Temple and Schur bounds for V₅ as a bow tie

All 5 sites are V⁴⁺ (s = 1/2). H = Σ J Sᵢ·Sⱼ over 6 bonds (model values, cm⁻¹):
J = 200 on 1–3, 1–5
J = 170 on 1–2, 1–4
J = 50 on 2–3
J = 40 on 4–5
Bound E(S), the lowest energy of total spin S, and find the ground state's spin.

Bounds are rounded outwards (lower ones down, upper ones up), and the squared elements w and the terms of Schur's sum are rounded up. Errors and differences come from the printed numbers.

With S(…) summing spins, H is H₀ = 50 S₂·S₃ + 40 S₄·S₅ + 170 S₁·S(2,3,4,5) plus V = 30 S₁·S₃ + 30 S₁·S₅. If S(2,3), S(4,5) and S(2,3,4,5) have spins a, b and c, H₀ has Kambe's levels ε = 25 a(a+1) + 20 b(b+1) − 85 c(c+1) + 85 S(S+1) − 131.25. Piece by piece,
  30 S₁·S(3,5) ≥ −30×(1/2)×(1 + 1) = −30
So V ≥ −30.

By Weyl, a sector's nth level is at least its nth ε − 30; ρ is this bound for n = 2. Its first Kambe state has ⟨H⟩ = η ≥ E, where each bond of V adds J × projection factors × the dot product of the groups it joins. V's squared elements w to other states follow from 6j symbols, and only nonzero ones are listed. Temple gives E ≥ η − Σw/(ρ − η) if η < ρ. The Schur complement gives E ≥ L if L < ρ and Σ w/(ε − 30 − L) ≤ η − L.

S = 3/2, 4 multiplets: (a, b, c) = (1, 1, 2) at ε = −232.5, (0, 1, 1) at 57.5, (1, 0, 1) at 67.5, (1, 1, 1) at 107.5.
  η = −232.5 + 30×(1/4)×(−3/2) + 30×(1/4)×(−3/2) = −255, and ρ = 27.5.
  To (0, 1, 1) at 57.5: w = 30²×5/32 < 140.7
  To (1, 0, 1) at 67.5: w = 30²×5/32 < 140.7
  Temple: E ≥ −255 − 281.4/282.5 ≥ −255.997.
  Schur: L = −255.976 works, as 140.7/283.476 + 140.7/293.476 ≤ 0.4964 + 0.4795 = 0.9759 ≤ 0.976.

S = 1/2, 5 multiplets: (a, b, c) = (0, 1, 1) at ε = −197.5, (1, 0, 1) at −187.5, (1, 1, 1) at −147.5, (0, 0, 0) at −67.5, …
  η = −197.5 + 0 + 30×(1/2)×(−1) = −212.5, and ρ = −217.5.
  To (1, 1, 1) at −147.5: w = 30²×1/8 = 112.5
  To (0, 0, 0) at −67.5: w = 30²×3/16 = 168.75
  To (1, 1, 0) at 22.5: w = 30²×1/16 = 56.25
  Temple fails, as η ≥ ρ.
  Schur: L = −217.501 works, as 112.5/40.001 + 168.75/120.001 + 56.25/210.001 ≤ 2.8125 + 1.4063 + 0.2679 = 4.4867 ≤ 5.001. Only L < ρ stops L from rising, although V doesn't couple the first state to the second.

Diagonalization certifies −255.86330 ≤ E(3/2) ≤ −255.86329. Errors from that upper end, relative to η − E ≈ −255 + 255.86329 = 0.86329, with Schur and Ritz keeping the lowest Kambe states exactly:
  Weyl: ≥ −262.5 (769%)
  Temple: ≥ −255.997 (15%)
  1 state: ≥ −255.976 (13%), ≤ −255 (100%)
  2 states: ≥ −255.918 (6.3%), ≤ −255.438 (49%)
  3 states: ≥ −255.86330 (<0.01%), ≤ −255.86329 (<0.01%)
Second-order perturbation theory, −255 − 140.7/290 − 140.7/300 ≈ −255.954, is too low by 11% of η − E.

For other spins Weyl gives E(5/2) ≥ 162.5 from (1, 1, 2). So S = 3/2 is lowest, by between −217.501 + 255.86329 = 38.36229 and −212.5 + 255.8633 = 43.3633 cm⁻¹.